Chiral XY chain with a biquadratic coupling in the potential 1.5(1 − cos x)

An infinite classical chain has planar spins at angles xᵢ, and H = Σ [W(xᵢ₊₁ − xᵢ) + V(xᵢ)], with W(d) = 1 − cos(d − a) + 0.2(1 − cos 2d) and V(x) = 1.5(1 − cos x). Bound the least energy per site, E₀, over all configurations and mean twists, for a = 30°, 75°, 85°, 105°, 145° and 170°.

Bounds are rounded outwards (lower ones down, upper ones up). Gaps come from the printed bounds.

Give the link from x to y the energy W(y − x) + (V(x) + V(y))/2 + u(y) − u(x). For any bounded u the last two terms telescope, so the cheapest link bounds E₀ from below. The symmetry (x, y) → (−y, −x) allows an odd u, so take u = Σ bₘ sin mx, with m = 1 to n. A linear program chooses the bₘ, and interval arithmetic on a refined grid, with a bound on the curvature between its points, proves each minimum. By periodicity only |y − x − a| ≤ π matters.

For a = 30°, the trial state, from a search of periodic ones, has every x = 0°. It gives E₀ ≤ 0.13398. With u = 0 a cheapest link runs from about −7° to 7°, and changes sin x by 0.24, which a chain cannot do on average. Percentages are relative to the upper bound.

n | bₘ | lower bound | gap
0 | – | 0.0733 | 45%
1 | 0.5 | 0.13397 | 0.0075%

For a = 75°, the trial state has every x = 0°. It gives E₀ ≤ 0.74119. With u = 0 a cheapest link runs from about −18° to 18°, and changes sin x by 0.62.

n | bₘ | lower bound | gap
0 | – | 0.434 | 41%
1 | 0.97 | 0.74117 | 0.0027%

For a = 85°, the trial state has every x = 0°. It gives E₀ ≤ 0.91285. With u = 0 a cheapest link runs from about −21° to 21°, and changes sin x by 0.72.

n | bₘ | lower bound | gap
0 | – | 0.547 | 40%
1 | 0.8296 | 0.9020 | 1.2%
2 | 0.8, 0.1 | 0.91283 | 0.0022%

For a = 105°, the trial state has every x = 0°. It gives E₀ ≤ 1.25882, while states with mean steps of 51.4° and 60° lie 6.5% and 7.6% higher (such comparisons use unrounded energies, and omit rivals with periods over 7 sites, which can lie closer or slightly lower). With u = 0 a cheapest link runs from about −29° to 29°, and changes sin x by 0.97.

n | bₘ | lower bound | gap
0 | – | 0.793 | 37%
1 | 0.53 | 1.1627 | 7.6%
2 | 0.4768, 0.2427 | 1.25881 | 0.00079%

For a = 145°, the trial state takes x = 0°, 140.5°, 317.3°, 454.5°, 649.3°, 790.7°, 985.5°, 1122.7°, 1299.5° and repeats 1440° further on, a mean step of 160°. It gives E₀ ≤ 1.47704, while states with mean steps of 154.3° and 180° lie 0.25% and 1.7% higher. With u = 0 a cheapest link runs from about −64° to 64°, and changes sin x by 1.8.

n | bₘ | lower bound | gap
0 | – | 1.134 | 23%
1 | 0.14 | 1.3843 | 6.3%
2 | 0.102, 0.085 | 1.4401 | 2.5%
3 | 0.1114, 0.1106, 0.0343 | 1.47326 | 0.26%
5 | not listed | 1.47536 | 0.11%

For a = 170°, the trial state takes x = 77.3°, 282.7° and repeats 360° further on, a mean step of 180°. It gives E₀ ≤ 1.35422, while states with mean steps of 154.3° and 144° lie 11% and 16% higher. With u = 0 a cheapest link runs from about −74° to 74°, and changes sin x by 1.9.

n | bₘ | lower bound | gap
0 | – | 1.2716 | 6.1%
1 | 0.038 | 1.34473 | 0.70%
2 | 0.001, 0.085 | 1.35382 | 0.030%

The lower bounds took 3 s.